Random isotopes in a harmonic ruby lattice: the zero-point energy

Atoms of mass 1 on the infinite ruby lattice (the 3.4.6.4 tiling) have one displacement x each. A site has 2 hexagon bonds and 2 triangle bonds. A bond costs ½K(x_i − x_j)², with K = 1 (hexagon) and 2 (triangle). Independently, with probability 1/4, each atom has its mass multiplied by 9.
Bound the quantum ground-state energy per atom, e, with ħ = 1.

Bounds and ranges, including those in percent, are rounded outwards (lower ends down, upper ends up). Gaps and other percentages come from the printed bounds.

Let ξ = 1 or 1/9 be the factor on an atom's inverse mass, so that ξ_k = ⟨ξᵏ⟩ = 7/9, 61/81, 547/729, 4921/6561, 44287/59049. With D the force-constant matrix in mass-weighted coordinates, e = ½ tr √D per atom. This is 1.15819 to 1.15823 if every ξ = 1, and 0.38606 to 0.38608 if every ξ = 1/9. It is jointly concave in the ξ's and, as a trace norm, jointly convex in their square roots. By Jensen's inequality, the uniform crystal with ξ = 7/9 gives e ≤ 1.0215, and that with ξ = 25/36 = ⟨√ξ⟩² gives e ≥ 0.9651. The latter is also the energy of two pure domains, up to rounding.

At most μ₀ = 1 mode per atom can have ω > 0. The moments μ_k = tr Dᵏ per atom are sums over closed walks on the atoms. Staying has the weight 6/m, and stepping along a bond −K/m. Using one atom j times brings a factor ξ_j:
μ₁ = 6ξ₁ = 14/3
μ₂ = 36ξ₂ + 10ξ₁² = 2686/81
μ₃ = 216ξ₃ + 180ξ₁ξ₂ − 16ξ₁³ = 189524/729
μ₄ = 1296ξ₄ + 1440ξ₁ξ₃ + 754ξ₂² − 252ξ₁²ξ₂ + 16ξ₁⁴ = 13982198/6561
μ₅ = 7776ξ₅ + 10800ξ₁ξ₄ + 11820ξ₂ξ₃ − 900ξ₁²ξ₃ − 1220ξ₁ξ₂² + 320ξ₁³ξ₂ − 80ξ₁⁵ ≈ 17955.46

Now 2e sums ω over the modes, and μ_k sums ω²ᵏ. By Hölder's inequality, e ≤ ½√(μ₀μ₁) ≤ 1.0802 and e ≥ ½√(μ₁³/μ₂) ≥ 0.8753. Polynomials that are nonnegative for ω ≥ 0 and have no odd power beyond ω, summed over the modes, do better:
(ω − 1)²(ω − 3)²(ω² + 8ω + 19) = ω⁶ − 23ω⁴ + 235ω² − 384ω + 171 ≥ 0, so 768e ≤ 171μ₀ + 235μ₁ − 23μ₂ + μ₃, or e ≤ 0.9961.
ω(ω − 2)²(ω − 3)²(31ω³ + 310ω² + 1111ω + 1500) = 31ω⁸ − 842ω⁶ + 8623ω⁴ − 50004ω² + 54000ω ≥ 0, so 108000e ≥ 50004μ₁ − 8623μ₂ + 842μ₃ − 31μ₄, or e ≥ 0.9282.

Such polynomials with n double roots need the moments up to μ_2n, and the best roots are Gauss nodes. The moments are exact, from an expansion in the fluctuations of ξ with the listed number of terms.
n | μ_2n/μ_(2n−1) | terms | e ≥ | e ≤ | gap/upper bound | seconds from n − 1 to n
2 | 8.20 | 196 | 0.930 | 0.992 | 6.3% | 0.003
3 | 8.59 | 1067 | 0.9502 | 0.9782 | 2.9% | 0.007
4 | 8.82 | 5391 | 0.9598 | 0.9743 | 1.5% | 0.02
5 | 8.97 | 25689 | 0.9639 | 0.9728 | 0.91% | 0.06
6 | 9.09 | 120293 | 0.9665 | 0.9720 | 0.57% | 0.4
8 | 9.24 | 2529769 | 0.96873 | 0.97133 | 0.27% | 11
In all, 0.96873 ≤ e ≤ 0.97133.

The random mixture lies 0.3% to 0.7% above two pure domains, so zero-point motion strictly favours demixing. At other probabilities, with n = 7 or the domains for the lower bound:
probability | μ₁ | μ₂ | e ≥ | e ≤ | excess over domains
0.1 | 82/15 | 16502/405 | 1.08182 | 1.08436 | 0.07% to 0.32%
0.5 | 10/3 | 1726/81 | 0.7749 | 0.7802 | 0.3% to 1.1%
0.75 | 2 | 94/9 | 0.5800 | 0.5853 | 0.1% to 1.1%
0.9 | 1.2 | 4.4 | 0.4632 (domains) | 0.4666 | at most 0.72%